The best order of 7 unequal ions in a linear harmonic trap

7 classical particles move on the x axis: 5 of kind A (charge q = 1, trap energy 0.5x²) and 2 of kind B (charge q = 3, trap energy 1.5x²). A pair at distance r adds qq′/r. Find the order in the ground state, and enclose its energy E₀.

Bounds, including the cost of other orders, are rounded outwards (lower ones down, upper ones up), and the closest rival's energy down and its slack up. Percentages come from the printed bounds.

Clusters first. Write each trap energy as kx²/2. The k total 11, so Lagrange's identity bounds the trap energy below by Σ_pairs kk′r²/22, and each pair can be minimized alone.
pair | number | energy | best r | minimum
AA | 10 | (1/22)r² + 1/r | 2.224 | 0.6745
AB | 10 | (3/22)r² + 3/r | 2.224 | 2.0234
BB | 1 | (9/22)r² + 9/r | 2.224 | 6.0702
So E₀ ≥ 33.04. The sum of a triple's three such pair energies has the minimum (certified as below) AAA 2.258 (×10), ABA 5.061 (×20), ABB 10.958 (×5). Each pair lies in 5 triples, and dividing the total by 5 gives E₀ ≥ 35.71. The 35 clusters of 4, divided by 10, give 38.10. The 21 clusters of 5, divided by 10, give 40.05.

In a fixed order each pair energy is convex in x′ − x, so it lies above its tangent at trial positions, a constant force qq′/r². The particles then decouple. With G the net force on one from the others, minimizing kx²/2 − Gx gives E ≥ E_trial − Σ (kx − G)²/(2k) for that whole order. Take AAABBAA at −2.85, −2.06, −1.37, −0.4, 0.91, 1.96, 2.78. For each later particle, a row gives the distance, the pair energy and the force on that particle.
A₁ | 0.79, 1.26582, 1.602 | 1.48, 0.67568, 0.457 | 2.45, 1.22449, 0.5 | 3.76, 0.79787, 0.212 | 4.81, 0.2079, 0.043 | 5.63, 0.17762, 0.032
A₂ | 0.69, 1.44928, 2.1 | 1.66, 1.80723, 1.089 | 2.97, 1.0101, 0.34 | 4.02, 0.24876, 0.062 | 4.84, 0.20661, 0.043
A₃ | 0.97, 3.09278, 3.188 | 2.28, 1.31579, 0.577 | 3.33, 0.3003, 0.09 | 4.15, 0.24096, 0.058
B₄ | 1.31, 6.87023, 5.244 | 2.36, 1.27119, 0.539 | 3.18, 0.9434, 0.297
B₅ | 1.05, 2.85714, 2.721 | 1.87, 1.60428, 0.858
A₆ | 0.82, 1.21951, 1.487
particle | G | kx | slack
A₁ | −2.846 | −2.85 | 8.0×10⁻⁶
A₂ | −2.032 | −2.06 | 0.00039
A₃ | −1.356 | −1.37 | 9.8×10⁻⁵
B₄ | −1.303 | −1.2 | 0.0018
B₅ | 2.794 | 2.73 | 0.00068
A₆ | 1.968 | 1.96 | 3.2×10⁻⁵
A₇ | 2.775 | 2.78 | 1.3×10⁻⁵
The rows' pair energies sum to 4.34938 + 4.72198 + 4.94983 + 9.08482 + 4.46142 + 1.21951, and the trap adds 14.38865. The minimum for AAABBAA is therefore in [43.1725, 43.1756].

trial for AAABBAA | lower | upper | gap/E₀
equal spacing 0.9 from −2.8, matched to the equilibrium | 26 | 45 | 44%
equilibrium rounded to 0.1 | 42.70 | 43.22 | 1.2%
equilibrium rounded to 0.01 | 43.1725 | 43.1756 | 0.0072%
equilibrium rounded to 0.001 | 43.175216 | 43.175256 | 9.3×10⁻⁵%
Measured from the final upper bound, the cluster bounds leave 23%, 17%, 12% and 7.2%.

The closest rival, AABABAA, taken at −2.8, −1.98, −0.94, 0, 0.94, 1.98, 2.8, has the unbalanced forces 0.028, −0.021, −0.047, 0, 0.047, 0.021, −0.028, so it can't go below its energy less its slack, 43.2484 − 0.0020 = 43.2464. Certifying all 12 orders (up to reflection) at their equilibria, in interval arithmetic, took 0.02 s.
rank | order | spacings | E, at least
1 | AAABBAA | 0.79, 0.69, 0.97, 1.32, 1.05, 0.82 | 43.175252
2 | AABABAA | 0.81, 1.04, 0.94, 0.94, 1.04, 0.81 | 43.2481
3 | AAABABA | 0.79, 0.68, 0.96, 0.94, 0.97, 1.21 | 43.438
4 | AAAABBA | 0.78, 0.66, 0.63, 0.92, 1.34, 1.23 | 43.518
5 | AABAABA | 0.81, 1.03, 0.91, 0.61, 0.94, 1.21 | 43.604
6 | ABAAABA | 1.20, 0.92, 0.59, 0.59, 0.92, 1.20 | 43.995
7 | AAAABAB | 0.78, 0.66, 0.62, 0.91, 0.95, 1.02 | 44.058
8 | AAABAAB | 0.79, 0.68, 0.95, 0.91, 0.63, 0.99 | 44.070
9 | AABAAAB | 0.81, 1.03, 0.90, 0.59, 0.61, 0.97 | 44.27
10 | AAAAABB | 0.77, 0.65, 0.60, 0.60, 0.90, 1.41 | 44.27
11 | ABAAAAB | 1.20, 0.92, 0.58, 0.57, 0.60, 0.97 | 44.67
12 | BAAAAAB | 0.96, 0.59, 0.57, 0.57, 0.59, 0.96 | 45.37
The first equilibrium's energy is at most 43.175253. So 43.175252 ≤ E₀ ≤ 43.175253, and the ground state is AAABBAA. Any inequivalent order costs at least 0.072 more, about 0.17% of E₀.